Deep tunnelling of CD₃ in 3-chloro-2-methylpropene

The CD₃ group of 3-chloro-2-methylpropene (SMILES C=C(C)CCl), with the dihedral Cl–C–C–C(also bonded to H and H) near 120°, turns about its C–C bond. In cm⁻¹, on 2π-periodic functions,

H = −2.72 d²/dφ² + V, V = 646(1 − cos 3φ)/2 − 25(1 − cos 6φ)/2.

V was fitted to MP2/def2-TZVP energies along a relaxed scan, and F = 2.72 comes from the reduced moment of inertia; the rounded numbers define H.

The ground state, of energy E₀, has period 2π/3. The lowest level whose state gains a phase exp(2πi/3) over that angle lies higher by δ. Bound δ without subtracting two energies. All claims are about this model, not about experiment.

Bounds on E₀, δ and the integrals M and R are rounded outwards (lower ones down, upper ones up), but the tabulated q± and ψ± to the nearest. Ratios, percentages and bounds on δ come from the printed numbers.

Put θ = 3φ, let ψ be the ground state, and write M = ∫ψ² dθ and R = ∫ψ⁻² dθ over one period. Write the other state as fψ, with f(θ + 2π) = exp(2πi/3)f(θ). Then δ = min 24.48∫ψ²|f′|²/∫ψ²|f|². Over any period f changes by √3|f|, so by Cauchy–Schwarz 3|f|² ≤ R∫ψ²|f′|², and δ ≥ 73.44/(MR). Since 4·25 < 646, V rises all the way from θ = 0 to π, and ψ falls. Now try f = 1 + (exp(2πi/3) − 1)t, with t(θ) = R⁻¹∫₀^θ ψ⁻². It has |f|² = 1 − 3t(1 − t), and ψ²t ≤ θ/R up to π, so ∫ψ²|f|² ≥ M − 3π²/R and δ ≤ 73.44/(MR − 3π²).

A rough E₀ is enough. With c = cos θ, exp(2.26c) has local energy 172.966 − 267.6752c + 150.034c² ≥ 53.5, which is Barta's lower bound. The state cos^8(θ/2) has ⟨c⟩ = 8/9 and energy 24.48·8²/60 + 646/18 − 25·17/(9·10) ≈ 26.11 + 35.89 − 4.72. So 53.5 ≤ E₀ ≤ 57.3.

Start at the barrier top with ψ = 1, ψ′ = 0, and follow ψ″ = qψ, q = (V − E₀)/24.48, into the well. By Sturm's comparison a larger q makes ψ larger. On 8 steps of 22.5°, use q₊ = (max V − 53.5)/24.48 or q₋ = (min V − 57.3)/24.48, with values of ψ± at each step's end:

θ | V | q₋ | q₊ | ψ₋ | ψ₊
180° to 157.5° | 646.0 to 617.8 | 22.89 | 24.20 | 3.35 | 3.52
157.5° to 135° | 617.8 to 538.9 | 19.67 | 23.05 | 19.4 | 23.0
135° to 112.5° | 538.9 to 425.3 | 15.03 | 19.83 | 95.0 | 137
112.5° to 90° | 425.3 to 298.0 | 9.833 | 15.19 | 362 | 678
90° to 67.5° | 298.0 to 178.1 | 4.933 | 9.988 | 1020 | 2600
67.5° to 45° | 178.1 to 82.1 | 1.013 | 5.088 | 2080 | 7430
45° to 22.5° | 82.1 to 20.9 | −1.486 | 1.168 | 2990 | 15300
22.5° to 0° | 20.9 to 0.0 | −2.341 | −1.331 | held | 22500

The first entries are cosh(4.785π/8) and cosh(4.920π/8). ψ₋ is held constant from the step on which it would turn down, since the true ψ keeps rising. Integrating exactly, M ≤ 2∫ψ₊² ≤ 4.18×10⁸ and R ≤ 2∫ψ₋⁻² ≤ 0.419, which already proves δ ≥ 4.19×10⁻⁷ cm⁻¹. The table refines the steps, and its starred rows use 57.006 ≤ E₀ ≤ 57.007, from 11 plane waves and a Schur complement.

steps | M | R | δ | upper/lower | time
8 | [1.46×10⁷, 4.18×10⁸] | [0.406, 0.419] | [4.19×10⁻⁷, 1.24×10⁻⁵] | 30 | 2 ms
20 | [4.14×10⁷, 1.71×10⁸] | [0.4072, 0.4111] | [1.04×10⁻⁶, 4.36×10⁻⁶] | 4.2 | 3 ms
100 | [6.99×10⁷, 1.04×10⁸] | [0.4076, 0.4095] | [1.72×10⁻⁶, 2.58×10⁻⁶] | 1.50 | 9 ms
500 | [7.75×10⁷, 9.35×10⁷] | [0.4078, 0.4093] | [1.91×10⁻⁶, 2.33×10⁻⁶] | 1.22 | 40 ms
2500 | [7.91×10⁷, 9.17×10⁷] | [0.4078, 0.4093] | [1.95×10⁻⁶, 2.28×10⁻⁶] | 1.17 | 200 ms
2500* | [7.996×10⁷, 8.079×10⁷] | [0.409098, 0.409117] | [2.221×10⁻⁶, 2.246×10⁻⁶] | 1.011 | 200 ms
20000* | [8.031×10⁷, 8.043×10⁷] | [0.4091063, 0.4091088] | [2.2319×10⁻⁶, 2.2353×10⁻⁶] | 1.0015 | 1.4 s

At 2500 steps the rough E₀ accounts for 93% of ln(upper/lower). In the end E₀ is known to 0.001 cm⁻¹ and δ to 3.4×10⁻⁹, or 0.15% of itself; subtraction would need both levels to 11 digits (uncertified, it gives 2.2335×10⁻⁶). Half a tunnelling period of the CD₃ group in 3-chloro-2-methylpropene is about 7.5×10⁻⁶ s. Mathieu's deep-well formula 146.88·√(2/π)·s^(3/4)·exp(−4√s), with s = 646/24.48 ≈ 26.3889 and the term −25(1 − cos 6φ)/2 ignored, gives 1.63×10⁻⁶, or 0.730 times the lower bound.

Gaps and ratios use the printed bounds unless stated. Intermediate decimals and uncertified values are each rounded from full precision. The final bounds are the row with 20000 steps, and the worked staircase is the first row.